Zero-point energy of ²⁴Mg¹²⁰Sn from local energies

The ³Σ⁻ state of ²⁴Mg¹²⁰Sn, not rotating and with electron spin ignored, is modelled in cm⁻¹ on the whole line by

H = −2.733 d²/dx² + V, V = 4446y² + 1320y³ + 540y⁴, y = 1 − e⁻ˣ < 1.

Here x = 1.8(r − 2.769) for a bond length r in Å, and the reduced mass 19.987 u gives the kinetic coefficient K = 2.733. V was fitted to CCSD(T)/def2-TZVPP energies from 2.48 to 3.34 Å (rms error 2 cm⁻¹ about its unrounded minimum) and made to keep a single well outside that range; the rounded numbers define H.

Enclose the lowest eigenvalue E₀, and test the spectroscopic formulas for ²⁴Mg¹²⁰Sn against it. All claims are about this model, not about experiment.

Bounds, including any figure marked "at least", are rounded outwards (lower ones down, upper ones up). Slacks and percentages come from the printed numbers.

Expanding, V = 4446(x² − 0.7031x³ + 0.2594x⁴ + …). Perturbation theory then gives levels Y₀₀ + ωₑ(v + ½) − ωₑxₑ(v + ½)², with ωₑ = 2√(2.733·4446) = 220.46240, ωₑxₑ = 1.46966 and Dunham's constant Y₀₀ = −0.02965.

A Morse curve D(y − η)² has levels (2v + 1)√(KD)(1 − η) − K(v + ½)². With D = 3666 and η = −0.0045, V minus that curve is about −0.07424 − 32.99y + 780y² + 1320y³ + 540y⁴, which is at least −0.412 (lowest at y = 0.020). So

E₀ ≥ √(2.733·3666)·1.0045 − 2.733/4 − 0.412 ≥ 99.45.

For A = d/dx + W(y), H = K A†A + U with U = V − KW² + K(1 − y)dW/dy, so E₀ ≥ min U. A linear W repeats the Morse comparison. A term wy² in W would cancel the 1320y³ at w ≈ 5.99, and keeps U bounded below for |w| < √(540/2.733) = 14.1. Take

W = −0.3518 + 40.29y + 5.95y²,
U ≈ 109.774 − 0.1147y − 11.52y² + 9.66y³ + 443.2y⁴.

U has minima 109.697 at y = −0.120 and 109.700 at y = 0.109, so E₀ ≥ 109.69. That removes 99% of the Morse bound's slack. It is still 0.15 under the best upper bound below, 109.8369761. In an uncertified grid solution the discarded K⟨A†A⟩ accounts for 0.00053 cm⁻¹, and the rest is the mean of U above the bound.

From above, take φ = exp(−40.02x − 40.3e⁻ˣ). Integrating by parts, 80.6⟨yⁿ⁺¹⟩ = (0.56 − n)⟨yⁿ⟩ + n⟨yⁿ⁻¹⟩, so ⟨y⟩ = 0.006948, ⟨y²⟩ = 0.0123690, ⟨y³⟩ = −4.86×10⁻⁵ and ⟨y⁴⟩ = 0.0004619. The kinetic energy is 2.733·40.02/2, and

E₀ ≤ ⟨H⟩ ≈ 54.6873 + 54.9927 − 0.0641 + 0.2494, at most 109.866.

The local energy Hφ/φ ≈ 109.926 − 48.46y + 7.362y² + 1320y³ + 540y⁴ has variance σ² = 18.646. Also V ≥ 3710(y + 0.012)² − 3, which puts E₁ above 296.5. Temple's inequality, E₀ ≥ ⟨H⟩ − σ²/(E₁ − ⟨H⟩), then lowers ⟨H⟩ by 18.646/(296.5 − 109.866) ≈ 0.0999, to E₀ ≥ 109.765.

Now multiply φ by a polynomial F(y). Any positive ψ gives Barta's bound E₀ ≥ min Hψ/ψ, which is the factorization with W = −ψ′/ψ; a linear program chooses F for it. Temple's bound uses the F of lowest energy (Ritz's). Each slack is the distance below 109.8369761, relative to the anharmonic shift |E₀ − ωₑ/2| = 0.394.

degree ≤ | Barta | slack | Temple | slack | Ritz (upper) | time
0 | −1810.36 | 487000% | 109.765 | 18% | 109.866 | 200 ms
2 | −223.50 | 84600% | 109.768 | 18% | 109.865 | 400 ms
4 | 109.04 | 202% | 109.83654 | 0.11% | 109.837053 | 500 ms
6 | 109.771 | 17% | 109.836965 | 0.0028% | 109.8369777 | 600 ms
8 | 109.8352 | 0.45% | 109.8369757 | 0.00010% | 109.8369761 | 1.3 s

Barta's certificate for degree ≤ 6 is F = 1 + 0.0733y + 0.0423y² − 1.97y³ − 2.08y⁴ − 0.7y⁵ + 4.1y⁶. Its local energy dips to 109.7754 at y = −0.247, 109.7715 at y = −0.040, 109.7710 at y = 0.144 and 1845 at y = 0.941, while φ has an rms width of 0.11 in y. Sturm's theorem shows that neither F nor (H − 109.771)(Fφ)/φ has a root with y ≤ 1.

Barta's bound passes Temple's for φ alone at degree 6. For ²⁴Mg¹²⁰Sn the best enclosure is 109.8369757 ≤ E₀ ≤ 109.8369761 cm⁻¹. Hence ωₑ/2 = 110.231 is too high by at least 0.39, ωₑ/2 − ωₑxₑ/4 = 109.8638 is too high by at least 0.026 and ωₑ/2 − ωₑxₑ/4 + Y₀₀ = 109.83414 is too low by at least 0.0028.

Gaps and ratios use the printed bounds unless stated. Intermediate decimals and uncertified values are each rounded from full precision. The final lower bound is the table's at degree 8, and the worked certificates are lower rungs.